Covering a molecule with small reduced density matrices: 11 electrons in 8 orbitals of the radical C=C([NH])OO

The radical C₂H₄NO₂ (SMILES C=C([NH])OO, with its heavy atoms numbered from the left). Bond lengths in Å: C2–N 1.30. We keep 11 electrons in 8 localized ROHF/6-31G orbitals of the doublet, and freeze the other 28. Filled in the mean field: 1 = σ(C2–N), 2 = sp(O4), 3 = p(O4), 4 = sp(N), 5 = π(C2–N). Half filled: 6 = p(C1). Empty: 7 = π*(C2–N), 8 = σ*(C2–N).

H = Σ h_pq E_pq + ½ Σ (pq|rs)(E_pq E_rs − δ_qr E_ps), where E_pq = a_p†a_q + b_p†b_q, and a and b annihilate up and down electrons. Our bounds are for this finite model, defined by these rounded integrals, with h_pq = h_qp, (pq|rs) = (qp|rs) = (rs|pq) and all others zero. Repulsion integrals under 15 were replaced by their mean field. All energies are in millihartree.
h11 = −5301, h22 = −4701, h33 = −4495, h44 = −4327, h55 = −4216, h66 = −2904, h77 = −3860, h88 = −3972, h12 = 41, h14 = −171, h18 = 180, h24 = 7, h28 = −20, h35 = −26, h36 = 50, h37 = 38, h48 = 147, h56 = 306, h57 = −6, h67 = −506
(11|11) = 810, (11|22) = 256, (11|33) = 298, (11|44) = 512, (11|55) = 547, (11|66) = 294, (11|77) = 516, (11|88) = 728, (22|22) = 912, (22|33) = 713, (22|44) = 203, (22|55) = 237, (22|66) = 220, (22|77) = 306, (22|88) = 268, (33|33) = 746, (33|44) = 236, (33|55) = 273, (33|66) = 229, (33|77) = 343, (33|88) = 306, (44|44) = 735, (44|55) = 475, (44|66) = 234, (44|77) = 398, (44|88) = 519, (55|55) = 488, (55|66) = 288, (55|77) = 455, (55|88) = 530, (66|66) = 486, (66|77) = 332, (66|88) = 300, (77|77) = 495, (77|88) = 523, (88|88) = 710
(14|14) = 30, (15|15) = 61, (17|17) = 24, (18|18) = 167, (23|23) = 99, (37|37) = 44, (45|45) = 40, (47|47) = 25, (48|48) = 35, (56|56) = 46, (57|57) = 120, (58|58) = 28, (67|67) = 57, (78|78) = 39
(11|18) = −37, (11|28) = −21, (11|36) = 16, (11|37) = 56, (11|48) = −46, (11|56) = −63, (11|67) = 76, (22|18) = 35, (22|28) = 45, (22|36) = −51, (22|37) = −118, (22|57) = 52, (22|67) = 23, (33|18) = 38, (33|28) = 24, (33|36) = −52, (33|37) = −111, (33|48) = −15, (33|57) = 58, (33|67) = 31, (44|14) = 37, (44|18) = −124, (44|28) = −15, (44|35) = −30, (44|36) = 18, (44|37) = 43, (44|56) = −99, (44|57) = −119, (44|67) = 89, (55|18) = −38, (55|36) = 16, (55|37) = 48, (55|48) = −17, (55|56) = −57, (55|57) = −27, (55|67) = 67, (66|18) = 18, (66|37) = 15, (66|48) = −15, (66|56) = 57, (66|67) = −78, (77|18) = 29, (77|37) = 38, (77|48) = −26, (77|57) = 45, (77|67) = 41, (88|18) = −32, (88|28) = −19, (88|36) = 15, (88|37) = 55, (88|48) = −33, (88|56) = −56, (88|67) = 76
(14|18) = −22, (14|48) = −17, (14|57) = −15, (15|45) = 21, (15|47) = −20, (15|78) = 43, (17|58) = 25, (18|35) = 26, (18|48) = −16, (18|56) = 48, (18|57) = 108, (18|67) = −25, (23|27) = −29, (35|57) = 30, (36|37) = 17, (45|46) = −18, (45|47) = −30, (48|57) = −19, (56|57) = 49, (56|67) = −41, (57|67) = −17

We want to raise a lower bound on the energy E of the lowest doublet by treating small clusters of orbitals exactly. Which clusters should they be, and how much does it matter that they agree where they overlap? The variational 2-RDM (two-electron reduced density matrix) lower bound, or bootstrap, is a semidefinite program. Its unknowns are the one- and two-body moments (expectation values), and it minimizes ⟨H⟩ under conditions that the true state meets. The moments that it finds, the minimizer, need not be those of any state. They can be taken real, and averaged over spin rotations and the changes of orbitals' signs that leave H unchanged. For an open shell, averaging over rotations makes the program smaller but the bound weaker. We start with the sum rules ⟨N⟩ = 11, ⟨E_pq N⟩ = 11⟨E_pq⟩ and ⟨S²⟩ = ¾, and with ⟨O†O⟩ ≥ 0 for every O that removes two electrons (the P condition), adds two (Q) or moves one (G). At each step we try several further conditions, and keep the cheapest that gains at least two thirds as much as the best.

For orbital 1, say, α1 = a1†a1, β1 = b1†b1, α1′ = 1 − α1, n1 = E11, m1 = 2 − n1, q1 = n1 − 1, S1 is its spin, and z1, s1 and d1 project on zero, single and double occupation. A configuration lists the number of electrons in each orbital. The upper bound comes from a truncated configuration-interaction (CI) trial state, here multireference CISD (up to two electrons moved from 22222100, 22221110 or 22220120), at −28328.671. Its main configurations, with their weights rounded down, are 22222100 93.6%, 22221110 2.1%, 22220120 1.6%, 12221111 0.72%, 22221200 0.61%, 22220210 0.36%. We build several such states with the help of full CI, which is affordable here, and pick one with a small error. Full CI also guides the search, by showing how much is left to gain. Numbers are computed in floating point unless they are called proved. Proved bounds are rounded outwards. Unproved energies and gains can be off by 1 in their last digit, as we round them so that they add up. Working uses the printed numbers, an expectation value given without working uses the unrounded moments, and a 0 may be a small number rounded.

Step 1. P, Q and G give −28337.344, which leaves a gap of 8.673. We show a few of the moments, rounded, in units of 10⁻⁴. We mostly pick ones that differ a lot from the trial state's, or that a test below depends on.
moment | meaning | trial state | minimizer
d7 | π*(C2–N) doubly occupied | 184 | 295
q6 | excess electrons in p(C1) | 112 | 185
s6 | p(C1) singly occupied | 9884 | 9811
z1 | σ(C2–N) empty | 34 | 50
S1·S6 | spin correlation of σ(C2–N) and p(C1) | −3 | 44
S6·S8 | spin correlation of p(C1) and σ*(C2–N) | 2 | 43
E71E85 | electrons from σ(C2–N) to π*(C2–N) and from π(C2–N) to σ*(C2–N) | 170 | −139
Against the trial state, the minimizer changes the terms of H that move no electrons by +12.60. Among the others, it saves most on moving two electrons from σ(C2–N) and π(C2–N) to π*(C2–N) and σ*(C2–N) (−4.99), then an electron from π(C2–N) to π*(C2–N) (−3.57), then a pair from π(C2–N) to π*(C2–N) (−3.05).

Erdahl's T1 condition is ⟨O†O + OO†⟩ ≥ 0 for any sum O of products of three annihilators. The three-body terms cancel. T2 is like T1, but for products of a creator followed by two annihilators. The negative eigenvalues of the whole T1 matrix, over spin orbitals, add up to −1076 in those units, with most weight on products of the orbitals 567 (19%), 168 (11%), 568 (8%) and 167 (6%). Those of T2 add up to −5169, led by 7†67 (8%), 7†57 (8%), 6†57 (4%) and 5†56 (4%).

To find the numbered tests, we scan thousands of simple inequalities at the minimizer, and pick a few that it breaks, favouring short ones with a large estimated gain.

(1) X = β1′ + β6 + α8 − α1′ − β8 takes integer values, so X(X − 1) ≥ 0.
⟨½X(X − 1)⟩ = ⟨α1′ + β8 − α1′β1′ − α1′β6 + β1′β6 − α1′α8 + β1′α8 + α1′β8 − β1′β8 + β6α8 − β6β8 − α8β8⟩ = 98 + 105 − 50 − 66 + 37 − 95 + 56 + 56 − 95 + 40 − 68 − 64 = −46, which is impossible. The trial state gives 22.1.

(2) The spin of p(C1) can couple to σ(C2–N) only while that holds one electron, and S1·S6 is −¾ in a singlet and ¼ in a triplet. So S1·S6 ≤ ¼ s1.
⟨¼ s1 − S1·S6⟩ = ¼(95) − 44 = −20.25, which is impossible. The trial state gives 25.7.

We can ask that a few orbitals have a positive reduced density matrix, with only the electron numbers and spins that the other orbitals can complete. Its higher moments are new unknowns, shared with any other condition on those orbitals.
A condition's cost is its number of Lagrange multipliers: one for an equation or inequality, and r(r + 1)/2 for each spin block with r rows, which makes 6304 for P, Q and G. Its least eigenvalue is that of its matrix at the current minimizer, in the moments' units, with a row for each distinct product of operators. Its gain is the rise in the bound when we add it and solve again. A density matrix has a row for each allowed state. Higher moments are chosen to make the least eigenvalue as large as possible, even where kept conditions share them.
We rank the small sets of orbitals by an estimate of their gain, and try the leading ones and a few others. Once we have kept two sets of four orbitals, we rank only sets of three, and try a set of four only if a test points to it or it was a runner-up in the last step.
condition | cost | least eigenvalue | gain
density matrix of {1,6} | 15 | −9.9 | 0.127
density matrix of {1,5,8} | 104 | −1.4 | 0.494
density matrix of {1,6,8} | 104 | −5.3 | 0.623
density matrix of {2,6,8} | 104 | −2.8 | 0.108
density matrix of {5,6,7} | 104 | −8.5 | 2.009
density matrix of {1,4,6,8} | 847 | −1.8 | 1.089
density matrix of {5,6,7,8} | 847 | −2.7 | 3.201
We keep the density matrix of {5,6,7,8}, and the gap falls to 5.472.

T2′ extends T2 by letting each of its two squares add its own single annihilators, on any of the same orbitals, to O. Braces limit O to some orbitals. Doublet or quartet limits O to that spin. An independent density matrix keeps its higher moments to itself, which matters only if it has two or more orbitals in common with another. Three-positivity is ⟨O†O⟩ ≥ 0 for every O with terms of degree one and three, with the three-body moments as new unknowns.
How much of that density matrix was needed? Each of these follows from it, and is tried in its place.
condition | cost | least eigenvalue | gain | part of its gain
T1 on {5,6,7,8} | 220 | −65 | 1.188 | 37%
quartet T2 on {5,6,7,8} | 300 | −85 | 1.112 | 35%
density matrices of {5,6,7}, {5,6,8}, {5,7,8} and {6,7,8} | 416 | −8.5 | 2.569 | 80%
independent density matrices of {5,6,7}, {5,6,8}, {5,7,8} and {6,7,8} | 416 | – | 2.352 | 73%
T2′ on {5,6,7,8} | 2928 | −119 | 2.298 | 72%
T1 on {5,6,7,8} plus T2′ on {5,6,7,8} | 3148 | – | 2.302 | 72%
three-positivity on {5,6,7,8} | 5732 | −80 | 2.864 | 89%

Step 2.
moment | meaning | trial state | minimizer
m5 | holes in π(C2–N) | 781 | 886
z1 | σ(C2–N) empty | 34 | 48
m5n8 | holes in π(C2–N) times electrons in σ*(C2–N) | 109 | 176
S1·S6 | spin correlation of σ(C2–N) and p(C1) | −3 | 27
E71E85 | electrons from σ(C2–N) to π*(C2–N) and from π(C2–N) to σ*(C2–N) | 170 | −169

(3) X = α1′ + α4′ + α5′ − α8 takes integer values, so X(X − 1) ≥ 0.
⟨½X(X − 1)⟩ = ⟨α8 + α1′α4′ + α1′α5′ − α1′α8 + α4′α5′ − α4′α8 − α5′α8⟩ = 99 + 6 + 20 − 89 + 4 − 16 − 38 = −14, which is impossible. The trial state gives 0.3.

(4) This tests the spins and occupations of σ(C2–N), π(C2–N) and σ*(C2–N) with the T2 operators u = b1†a1a5 and v = b8†a5a8, writing (u,v) for ⟨u†v + vu†⟩.
(u,u) = ⟨α1β1′α5 + α1′β1α5′⟩ = ⟨β1′ − α1′β1′ + α1′α5′ − β1′α5′⟩ = 91 − 48 + 20 − 52 = 11
(v,v) = ⟨α5α8β8′ + α5′α8′β8⟩ = ⟨α8 − α5′α8 + α5′β8 − α8β8⟩ = 99 − 38 + 50 − 58 = 53
(u,v) = ⟨a1†b8†b1a8⟩ = 37
For O = 3u − 2v, (O,O) = 9(11) + 4(53) − 12(37) = −133, which is impossible. The trial state gives 43.

condition | cost | least eigenvalue | gain if independent | gain
density matrix of {1,5,8} | 104 | −0.72 | 0.605 | 0.697
density matrix of {1,6,8} | 104 | −2.2 | 0.166 | 0.166
density matrix of {1,7,8} | 104 | −0.95 | 0.870 | 0.964
density matrix of {4,7,8} | 104 | −0.01 | 0.000 | 0.007
density matrix of {1,4,5,8} | 847 | −0.43 | 1.832 | 1.959
density matrix of {1,4,7,8} | 847 | −0.49 | 1.833 | 1.939
density matrix of {1,5,7,8} | 847 | −0.64 | 2.090 | 2.273
We keep the density matrix of {1,5,7,8}, and the gap falls to 3.199.

Step 3. The unit is now 10⁻⁵.
moment | meaning | trial state | minimizer
q6 | excess electrons in p(C1) | 1120 | 1645
m1n8 | holes in σ(C2–N) times electrons in σ*(C2–N) | 2238 | 2460
m5n8 | holes in π(C2–N) times electrons in σ*(C2–N) | 1094 | 1281
S1·S6 | spin correlation of σ(C2–N) and p(C1) | −32 | 194
E81E75 | electrons from σ(C2–N) to σ*(C2–N) and from π(C2–N) to π*(C2–N) | −14998 | −15773

The negative eigenvalues of T1 add up to −2116, led by 168 (19%), 158 (11%), 148 (10%) and 478 (6%). Those of T2 add up to −10659, led by 6†18 (4%), 8†18 (4%), 7†18 (3%) and 8†78 (2%).

(5) This tests the amplitude for moving an electron from σ(C2–N) to sp(N) with the T1 operators u = a1a5a8 and v = a4a5a8.
(u,u) = ⟨α1α5α8 + α1′α5′α8′⟩ = ⟨α8 + α1′α5′ − α1′α8 − α5′α8⟩ = 950 + 151 − 813 − 253 = 35
(v,v) = ⟨α4α5α8 + α4′α5′α8′⟩ = ⟨α8 + α4′α5′ − α4′α8 − α5′α8⟩ = 950 + 51 − 170 − 253 = 578
(u,v) = ⟨−a4†a1α5′ + a4†a1α8⟩ = −55 + 260 = 205
For O = 3u − v, (O,O) = 9(35) + 578 − 6(205) = −337, which is impossible. The trial state gives 239.

condition | cost | least eigenvalue | gain if independent | gain
density matrix of {1,3,5} | 104 | −0.93 | 0.001 | 0.007
density matrix of {1,4,8} | 104 | −3.4 | 0.107 | 0.543
density matrix of {1,6,8} | 104 | −17 | 0.071 | 0.085
density matrix of {3,6,7} | 104 | −2.3 | 0.047 | 0.053
density matrix of {1,4,5,8} | 847 | −1.7 | 0.594 | 0.780
We keep the density matrix of {1,4,8}, and the gap falls to 2.656.

Step 4. The unit is now 10⁻⁴.
moment | meaning | trial state | minimizer
q6 | excess electrons in p(C1) | 112 | 161
s6 | p(C1) singly occupied | 9884 | 9835
S1·S6 | spin correlation of σ(C2–N) and p(C1) | −3 | 16
E76 | an electron from p(C1) to π*(C2–N) | 270 | 339
E81E75 | electrons from σ(C2–N) to σ*(C2–N) and from π(C2–N) to π*(C2–N) | −1500 | −1561
Against the trial state, the minimizer changes the terms of H that move no electrons by +6.98. Among the others, it saves most on moving an electron from p(C1) to π*(C2–N) (−1.59), then two electrons from σ(C2–N) and π(C2–N) to π*(C2–N) and σ*(C2–N) (−1.36), then a pair from σ(C2–N) to σ*(C2–N) (−0.88).

condition | cost | least eigenvalue | gain if independent | gain
density matrix of {1,6,8} | 104 | −1.1 | 0.024 | 0.027
density matrix of {2,3,6} | 104 | 0 | – | 0.000
density matrix of {3,5,6} | 104 | −0.50 | 0.050 | 0.061
density matrix of {3,6,7} | 104 | −0.28 | 0.069 | 0.078
density matrix of {1,4,5,8} | 847 | −0.10 | 0.161 | 0.237
We keep the density matrix of {1,4,5,8}, and the gap falls to 2.419.

In one more step we solve with 4 conditions, but the one that we would keep narrows the gap by only 3%. We stop without it.

These four additions cost 2645. Leaving out each addition in turn would lose 2.357, 1.094, 0.000 and 0.237. So the density matrix of {1,4,8} could now be dropped. For comparison, P, Q and G would leave 3.017 with all of T1 at a cost of 15792, or 0.574 with all of T2′ at a cost of 164856.

For the member of the multiplet with Sz = S, which S₊ annihilates, instead of the average over rotations, P, Q and G alone would cost 18200 and leave an energy gap of 3.462.

For the conditions that we kept, the Lagrange multipliers write H as a constant plus terms with nonnegative expectation values (a sum-of-squares certificate, too long to print). Rounding them and the trial state, checking in exact arithmetic and rounding the result outwards proves −28331.091 ≤ E ≤ −28328.670.
Evaluating the certificate in the trial state shows where the remaining gap is, rounded so as to add up: 0.042 in P, 0.461 in Q, 1.349 in G, 0.295 in the density matrix of {5,6,7,8}, 0.166 in the density matrix of {1,5,7,8}, 0.001 in the density matrix of {1,4,8} and 0.105 in the density matrix of {1,4,5,8}. Full CI gives −28328.945, so 0.274 of the gap is the trial state's own error.